A Jastrow factor for the transverse-field Ising model on a graph of seven sites and seven bonds

Each site has a spin ½ with Pauli matrices X, Y, Z, and a string is a product of these. Enclose the lowest eigenvalue E₀ of
  (a) H = 2Z₁Z₂ + 2Z₁Z₃ + 3Z₂Z₃ + 2Z₃Z₄ + 3Z₄Z₅ + 2Z₄Z₆ + 2Z₆Z₇ − 5X₁ − X₂ − 5X₃ − X₄ − X₅ − 5X₆ − 5X₇
  (b) H = Z₁Z₂ + Z₁Z₃ + Z₂Z₃ + Z₃Z₄ + Z₄Z₅ + 4Z₄Z₆ + Z₆Z₇ − 5X₁ − 5X₂ − 5X₃ − 5X₄ − 5X₅ − 2X₆ − 2X₇

Bounds are rounded outwards (lower ones down, upper ones up). Percentages come from the rounded numbers as printed.

(a) Call a bond broken if its ZZ term is positive, and let ψ be the product of a factor x for each broken bond. No off-diagonal element of H is positive, so the least value of Hψ/ψ is a lower bound (Barta). Flipping a spin multiplies ψ by x for each of its bonds that breaks, and by 1/x for each that heals. Divide the size of each ZZ coupling into shares for its first and second site. Then Hψ/ψ is a sum over sites of a field term, the coefficient of X times those factors, and a bond term, the shares of the broken bonds minus those of the others. Each site can be minimized separately. Take
bond | x | shares of its two sites
1–2 | 2/3 | 7/4, 1/4
1–3 | 4/5 | 3/2, 1/2
2–3 | 2/3 | 3/4, 9/4
3–4 | 4/5 | 2, 0
4–5 | 2/5 | 7/4, 5/4
4–6 | 3/4 | 1/4, 7/4
6–7 | 4/5 | 1, 1
Each line names a site's bonds, and gives its field term plus its bond term for every pattern, in binary order with 1 for broken (00, 01, 10, 11 for two bonds):
  site 1 (1–2, 1–3), x = (2/3, 4/5), shares (7/4, 3/2): −8/3 − 13/4, −25/6 − 1/4, −6 + 1/4, −75/8 + 13/4; least −49/8
  site 2 (1–2, 2–3), x = (2/3, 2/3), shares (1/4, 3/4): −4/9 − 1, −1 + 1/2, −1 − 1/2, −9/4 + 1; least −3/2
  site 3 (1–3, 2–3, 3–4), x = (4/5, 2/3, 4/5), shares (1/2, 9/4, 2): −32/15 − 19/4, −10/3 − 3/4, −24/5 − 1/4, −15/2 + 15/4, −10/3 − 15/4, −125/24 + 1/4, −15/2 + 3/4, −375/32 + 19/4; least −85/12
  site 4 (3–4, 4–5, 4–6), x = (4/5, 2/5, 3/4), shares (0, 7/4, 1/4): −6/25 − 2, −32/75 − 3/2, −3/2 + 3/2, −8/3 + 2, −3/8 − 2, −2/3 − 3/2, −75/32 + 3/2, −25/6 + 2; least −19/8
  site 5 (4–5), x = (2/5), shares (5/4): −2/5 − 5/4, −5/2 + 5/4; least −33/20
  site 6 (4–6, 6–7), x = (3/4, 4/5), shares (7/4, 1): −3 − 11/4, −75/16 − 3/4, −16/3 + 3/4, −25/3 + 11/4; least −23/4
  site 7 (6–7), x = (4/5), shares (1): −4 − 1, −25/4 + 1; least −21/4
So E₀ ≥ −49/8 − 3/2 − 85/12 − 19/8 − 33/20 − 23/4 − 21/4 = −446/15 ≥ −29.7334.

For an upper bound, take these blocks side by side (unnormalized, with Z = 1 on ↑):
  2|↑↑↑⟩ + 2|↑↑↓⟩ + 7|↑↓↑⟩ + 4|↑↓↓⟩ + 3|↓↑↑⟩ + 2|↓↑↓⟩ + 7|↓↓↑⟩ + 3|↓↓↓⟩ on sites 1, 2 and 3, with ⟨X₁⟩ = 71/72, ⟨X₂⟩ = 49/72, ⟨X₃⟩ = 59/72, ⟨Z₃⟩ = 13/24, ⟨Z₁Z₂⟩ = ⟨Z₁Z₃⟩ = −1/12, ⟨Z₂Z₃⟩ = −17/36
  |↑↑⟩ + 7|↓↑⟩ + |↓↓⟩ on sites 4 and 5, with ⟨X₄⟩ = ⟨X₅⟩ = 14/51, ⟨Z₄⟩ = −49/51, ⟨Z₄Z₅⟩ = −47/51
  4|↑↑⟩ + 5|↑↓⟩ + 3|↓↑⟩ + 3|↓↓⟩ on sites 6 and 7, with ⟨X₆⟩ = 54/59, ⟨Z₆⟩ = 23/59, ⟨X₇⟩ = 58/59, ⟨Z₆Z₇⟩ = −9/59
A term's mean is the product of its parts' means in the blocks. This gives ⟨H⟩ = 2·(−1/12) + 2·(−1/12) + 3·(−17/36) + 2·(13/24)·(−49/51) + 3·(−47/51) + 2·(−49/51)·(23/59) + 2·(−9/59) − 5·(71/72) − 49/72 − 5·(59/72) − 14/51 − 14/51 − 5·(54/59) − 5·(58/59) ≤ −26.3586.

Hence −29.7334 ≤ E₀ ≤ −26.3586, a gap of 13% of the trial energy's depth below the spectrum's mean (at 0). Numerically (uncertified) E₀ ≈ −26.6732, so the lower bound has 91% of the slack.

(b) Take
bond | x | shares of its two sites
1–2 | 7/8 | 1/2, 1/2
1–3 | 7/8 | 1/2, 1/2
2–3 | 7/8 | 1/2, 1/2
3–4 | 7/8 | 1/2, 1/2
4–5 | 7/8 | 1/4, 3/4
4–6 | 2/3 | 11/4, 5/4
6–7 | 3/4 | 1/2, 1/2
The site terms are
  sites 1 (1–2, 1–3) and 2 (1–2, 2–3), x = (7/8, 7/8), shares (1/2, 1/2): −245/64 − 1, −5, −5, −320/49 + 1; least −271/49
  site 3 (1–3, 2–3, 3–4), x = (7/8, 7/8, 7/8), shares (1/2, 1/2, 1/2): −1715/512 − 3/2, −35/8 − 1/2, −35/8 − 1/2, −40/7 + 1/2, −35/8 − 1/2, −40/7 + 1/2, −40/7 + 1/2, −2560/343 + 3/2; least −4091/686
  site 4 (3–4, 4–5, 4–6), x = (7/8, 7/8, 2/3), shares (1/2, 1/4, 11/4): −245/96 − 7/2, −735/128 + 2, −10/3 − 3, −15/2 + 5/2, −10/3 − 5/2, −15/2 + 3, −640/147 − 2, −480/49 + 7/2; least −934/147
  site 5 (4–5), x = (7/8), shares (3/4): −35/8 − 3/4, −40/7 + 3/4; least −41/8
  site 6 (4–6, 6–7), x = (2/3, 3/4), shares (5/4, 1/2): −1 − 7/4, −16/9 − 3/4, −9/4 + 3/4, −4 + 7/4; least −11/4
  site 7 (6–7), x = (3/4), shares (1/2): −3/2 − 1/2, −8/3 + 1/2; least −13/6
So E₀ ≥ −271/49 − 271/49 − 4091/686 − 934/147 − 41/8 − 11/4 − 13/6 ≥ −33.4202.

For an upper bound, take these blocks side by side:
  4|↑↑↑⟩ + 5|↑↑↓⟩ + 5|↑↓↑⟩ + 5|↑↓↓⟩ + 5|↓↑↑⟩ + 5|↓↑↓⟩ + 5|↓↓↑⟩ + 4|↓↓↓⟩ on sites 1, 2 and 3, with ⟨X₁⟩ = ⟨X₂⟩ = ⟨X₃⟩ = 90/91, ⟨Z₃⟩ = 0, ⟨Z₁Z₂⟩ = ⟨Z₁Z₃⟩ = ⟨Z₂Z₃⟩ = −9/91
  2|↑↑↑⟩ + 2|↑↑↓⟩ + 4|↑↓↑⟩ + 3|↑↓↓⟩ + 3|↓↑↑⟩ + 4|↓↑↓⟩ + 2|↓↓↑⟩ + 2|↓↓↓⟩ on sites 4, 6 and 7, with ⟨X₄⟩ = ⟨X₆⟩ = 28/33, ⟨Z₄⟩ = 0, ⟨X₇⟩ = 32/33, ⟨Z₄Z₆⟩ = −17/33, ⟨Z₆Z₇⟩ = −7/33
  |↑⟩ + |↓⟩ on site 5, with ⟨X₅⟩ = 1, ⟨Z₅⟩ = 0
This gives ⟨H⟩ = −9/91 − 9/91 − 9/91 + 4·(−17/33) − 7/33 − 5·(90/91) − 5·(90/91) − 5·(90/91) − 5·(28/33) − 5 − 2·(28/33) − 2·(32/33) ≤ −30.2833.

Hence −33.4202 ≤ E₀ ≤ −30.2833, a gap of 10% of the trial energy's depth below the spectrum's mean (at 0). Numerically E₀ ≈ −30.4504, so the lower bound has 95% of the slack.